A wire network of eight cells at flux 2/5 per square

· 1 · ·
2 2 3 ·
4 5 6 7
· 8 · ·

Equal digits mark the unit squares of one cell, and thin wires follow the cells' outlines. With f = 2/5 flux quanta per square, bound the lowest eigenvalue λ of (−i d/ds − a)², where a is the vector potential along a wire and junctions are Kirchhoff. In a superconductor, λ sets the Little–Parks shift of Tc.

Bounds are rounded outwards (lower ones down, upper ones up). Percentages come from the printed bounds.

From the picture's lower left corner, the junctions are at A(1, 3), B(2, 3), C(0, 2), D(1, 2), E(2, 2), F(3, 2), G(1, 1), H(2, 1), I(3, 1). A ring of length P whose flux is δ from an integer costs at least (2πδ/P)². Share out each wire's kinetic energy among rings:

cells enclosed | wires | P | flux | level | share | share×level ≥
1 | AB AB′ | 4 | 2/5 | π²/25 | 1/6 | 0.0657
3 | BE BF EF | 4 | 2/5 | π²/25 | 1/6 | 0.0657
4 | CD CG DG | 4 | 2/5 | π²/25 | 1/6 | 0.0657
5 | DE DG EH GH | 4 | 2/5 | π²/25 | 1/6 | 0.0657
6 | EF EH FI HI | 4 | 2/5 | π²/25 | 1/6 | 0.0657
7 | FI FI′ | 4 | 2/5 | π²/25 | 1/6 | 0.0657
8 | GH GH′ | 4 | 2/5 | π²/25 | 1/6 | 0.0657
1, 2, 3 | AB′ AC BF CD DE EF | 10 | 8/5 | 4π²/625 | 1/3 | 0.0210
2, 4, 5 | AB AC BE CG EH GH | 8 | 8/5 | π²/100 | 2/3 | 0.0657
5, 6, 7, 8 | DE DG EF FI′ GH′ HI | 10 | 8/5 | 4π²/625 | 1/3 | 0.0210

No wire's shares may exceed 1 in all, and each wire collects share×level from every ring through it. The phase θ is for later.

wire | cells beside it | ℓ | θ = 2πf∫x dy | share used | cost per probability
AB | 1, 2 | 1 | 0 | 5/6 | 0.0657 + 0.0657 = 0.1314
AB′ | 1 | 3 | −4π/5 | 1/2 | 0.0657 + 0.0210 = 0.0867
AC | 2 | 2 | 0 | 1 | 0.0210 + 0.0657 = 0.0867
BE | 2, 3 | 1 | −8π/5 | 5/6 | 0.0657 + 0.0657 = 0.1314
BF | 3 | 2 | −12π/5 | 1/2 | 0.0657 + 0.0210 = 0.0867
CD | 2, 4 | 1 | 0 | 1/2 | 0.0657 + 0.0210 = 0.0867
CG | 4 | 2 | 0 | 5/6 | 0.0657 + 0.0657 = 0.1314
DE | 2, 5 | 1 | 0 | 5/6 | 0.0657 + 0.0210 + 0.0210 = 0.1077
DG | 4, 5 | 1 | −4π/5 | 2/3 | 0.0657 + 0.0657 + 0.0210 = 0.1524
EF | 3, 6 | 1 | 0 | 1 | 0.0657 + 0.0657 + 0.0210 + 0.0210 = 0.1734
EH | 5, 6 | 1 | −8π/5 | 1 | 0.0657 + 0.0657 + 0.0657 = 0.1971
FI | 6, 7 | 1 | −12π/5 | 1/3 | 0.0657 + 0.0657 = 0.1314
FI′ | 7 | 3 | −16π/5 | 1/2 | 0.0657 + 0.0210 = 0.0867
GH | 5, 8 | 1 | 0 | 1 | 0.0657 + 0.0657 + 0.0657 = 0.1971
GH′ | 8 | 3 | 4π/5 | 1/2 | 0.0657 + 0.0210 = 0.0867
HI | 6 | 1 | 0 | 1/2 | 0.0657 + 0.0210 = 0.0867

The cheapest wire bounds the whole, so λ ≥ 0.0867, set by AB′, AC, BF, CD, FI′, GH′ and HI. From above, London's trial state has constant modulus. If its phase winds (0, 1, 0, 0, 1, 0, 1, 0) times around the cells, its loop currents 2πj obey Kirchhoff's equations, with lengths as resistances and winding − flux as the source:

4j₁ − j₂ = −2/5
−j₁ + 6j₂ − j₃ − j₄ − j₅ = 1 − 4/5
−j₂ + 4j₃ − j₆ = −2/5
−j₂ + 4j₄ − j₅ = −2/5
−j₂ − j₄ + 4j₅ − j₆ − j₈ = 1 − 2/5
−j₃ − j₅ + 4j₆ − j₇ = −2/5
−j₆ + 4j₇ = 1 − 2/5
−j₅ + 4j₈ = −2/5

Thus j ≈ (−0.1001, −0.0004, −0.1184, −0.0768, 0.0932, −0.0734, 0.1316, −0.0767), and Σj×(right side) ≈ 0.3130. Times 4π², over the total length 25, this gives λ ≤ 0.4943. The windings (0, 1, 0, 1, 0, 1, 0, 0) give the next-lowest value, 0.4966.

Solving on each wire gives an exact count. The levels below k² number Σ⌊kℓ/π⌋ plus the negative pivots of the Hermitian matrix with diagonal Σ cot kℓ and off-diagonals −Σexp(iθ)/sin kℓ.

Here every kℓ is below π, so only the pivots count.

k | pivots, A to I | count
0.5859 | 1.74, 2.48, 1.46, 2.29, 2.13, 1.87, 0.863, 0.368, 0.089 | 0
0.586 | 1.74, 2.48, 1.46, 2.29, 2.13, 1.87, 0.854, 0.324, −0.126 | 1

The count gives 0.34327 ≤ λ ≤ 0.34340. The rings reach 25% of that upper bound, and London's exceeds it by 44%.

The three methods at this and other fields:

flux f | rings' bound, best shares | λ | London's bound | windings
1/12 | 0.0403 | 0.0627 to 0.0628 | 0.0647 | (0, 0, 0, 0, 0, 0, 0, 0)
1/6 | 0.0901 | 0.160 to 0.161 | 0.186 | (0, 1, 0, 0, 0, 0, 0, 0)
1/4 | 0.123 | 0.238 to 0.239 | 0.304 | (0, 1, 0, 0, 0, 0, 0, 0)
1/3 | 0.0937 | 0.290 to 0.291 | 0.396 | (0, 1, 0, 0, 0, 1, 0, 0)
2/5 | 0.0897 | 0.34327 to 0.34340 | 0.495 | (0, 1, 0, 0, 1, 0, 1, 0)
5/12 | 0.0882 | 0.354 to 0.355 | 0.508 | (0, 1, 0, 1, 0, 1, 0, 0)
1/2 | 0.154 | 0.390 to 0.391 | 0.539 | (0, 1, 1, 0, 1, 0, 1, 0)